Four strictly correlated electrons in a dot of 14 squares

In the continuous plane, the density ρ is constant on unit squares, listed with their lowest corners: A (1,0) 0.5, B (2,0) 0.4, C (3,0) 0.3, D (1,1) 0.4, E (2,1) 0.3, F (4,1) 0.2, G (0,2) 0.4, H (1,2) 0.3, J (2,2) 0.2, K (3,2) 0.2, L (4,2) 0.2, M (1,3) 0.2, P (2,3) 0.2, Q (3,3) 0.2. Pairs at distance d repel with w = 1/d. V is the least mean repulsion of any plan, a joint distribution of the 4 positions with density ρ.

Bounds on V are rounded outwards (lower ones down, upper ones up). Gaps come from the printed numbers.

With ∫rρ = (9.3, 7.3) and ∫r²ρ ≈ 45.27, the mean d² of a pair is at most (2/3)(45.27 − 139.78/4) ≈ 6.88, which would need a fixed centre of mass. As w is falling and convex in d², V ≥ 2.287.

A plan on cell centres becomes a continuous one, with the same distances, when all particles slide together across their cells. This one gives V ≤ 2.711:
probability | cells | d² | repulsion, rounded
0.1 | ACGJ | 4, 5, 5, 13, 5, 4 | 0.5000 + 0.4472 + 0.4472 + 0.2774 + 0.4472 + 0.5000 = 2.6190
0.1 | ACHQ | 4, 4, 13, 8, 9, 5 | 0.5000 + 0.5000 + 0.2774 + 0.3536 + 0.3333 + 0.4472 = 2.4115
0.1 | AEGQ | 2, 5, 13, 5, 5, 10 | 0.7071 + 0.4472 + 0.2774 + 0.4472 + 0.4472 + 0.3162 = 2.6423
0.2 | AEHL | 2, 4, 13, 2, 5, 9 | 0.7071 + 0.5000 + 0.2774 + 0.7071 + 0.4472 + 0.3333 = 2.9721
0.1 | BDFP | 2, 5, 9, 9, 5, 8 | 0.7071 + 0.4472 + 0.3333 + 0.3333 + 0.4472 + 0.3536 = 2.6217
0.2 | BDKM | 2, 5, 10, 5, 4, 5 | 0.7071 + 0.4472 + 0.3162 + 0.4472 + 0.5000 + 0.4472 = 2.8649
0.1 | BFGJ | 5, 8, 4, 17, 5, 4 | 0.4472 + 0.3536 + 0.5000 + 0.2425 + 0.4472 + 0.5000 = 2.4905
0.1 | CDGP | 5, 13, 10, 2, 5, 5 | 0.4472 + 0.2774 + 0.3162 + 0.7071 + 0.4472 + 0.4472 = 2.6423

For a lower bound, take any plan and round each coordinate up or down at random, independently and without bias, to a mesh of spacing h. That adds a variance of h²/6 on average, so if w″ ≤ κ the repulsion rises by at most κh²/6 for each pair and axis, or 2κh² in all. Lowering 1/d to (3c² − d²)/(2c³) for d < c makes κ = 2/c³. Whatever the plan, each cell's weight goes equally to its corners, giving node occupations m. So for any potential u on the nodes, the rounded plan costs at least the mesh bound, Σmu + min(repulsion − Σu), minimized over all their configurations. For h = 1 and c = 2.5, with an optimal u rounded:
y = 0, x = 1, 2, 3, 4: m = 0.125, 0.225, 0.175, 0.075; u = 0.244, 0.378, 0.327, 0.116
y = 1, x = 1, 2, 3, 4, 5: m = 0.225, 0.4, 0.25, 0.125, 0.05; u = 0.47, 0.608, 0.557, 0.32, 0.042
y = 2, x = 0, 1, 2, 3, 4, 5: m = 0.1, 0.275, 0.3, 0.175, 0.15, 0.1; u = 0.195, 0.506, 0.672, 0.601, 0.347, 0.059
y = 3, x = 0, 1, 2, 3, 4, 5: m = 0.1, 0.225, 0.225, 0.2, 0.15, 0.05; u = 0.119, 0.379, 0.501, 0.463, 0.226, 0
y = 4, x = 1, 2, 3, 4: m = 0.05, 0.1, 0.1, 0.05; u = 0.124, 0.212, 0.178, 0.038
Rounded down, Σmu is 1.6186 and the minimum is 0.6890, with particles at (2, 0), (3, 1), (1, 3) and (3, 3).

Finer meshes, with upper bounds from sliding plans across cells of side h (the best of which stands for V in gap/V), give
h | nodes | c | mesh bound | 2κh², rounded up | V ≥ | V ≤ | gap/V | time
1 | 25 | 2.5 | 2.307 | 0.256 | 2.051 | 2.711 | 26% | 0.04 s
1/2 | 78 | 2.1 | 2.469 | 0.108 | 2.361 | 2.602 | 9.3% | 0.9 s
1/3 | 159 | 1.9 | 2.522 | 0.065 | 2.457 | 2.584 | 4.9% | 15 s

Averages over the finest plan (uncertified):
one electron in | the others' centre | nearest neighbour
A, around (1.5, 0.5) | (2.6, 2.2) | 1.8
B, around (2.5, 0.5) | (2.3, 2.3) | 1.7
C, around (3.5, 0.5) | (1.9, 2.2) | 2.0
D, around (1.5, 1.5) | (2.6, 2.0) | 1.7
E, around (2.5, 1.5) | (2.2, 1.9) | 1.7
F, around (4.5, 1.5) | (1.7, 1.9) | 2.4
G, around (0.5, 2.5) | (2.8, 1.6) | 2.0
H, around (1.5, 2.5) | (2.7, 1.6) | 1.8
J, around (2.5, 2.5) | (2.2, 1.5) | 1.9
K, around (3.5, 2.5) | (1.8, 1.7) | 2.1
L, around (4.5, 2.5) | (1.8, 1.6) | 2.4
M, around (1.5, 3.5) | (2.6, 1.3) | 2.0
P, around (2.5, 3.5) | (2.4, 1.3) | 2.1
Q, around (3.5, 3.5) | (1.9, 1.3) | 2.3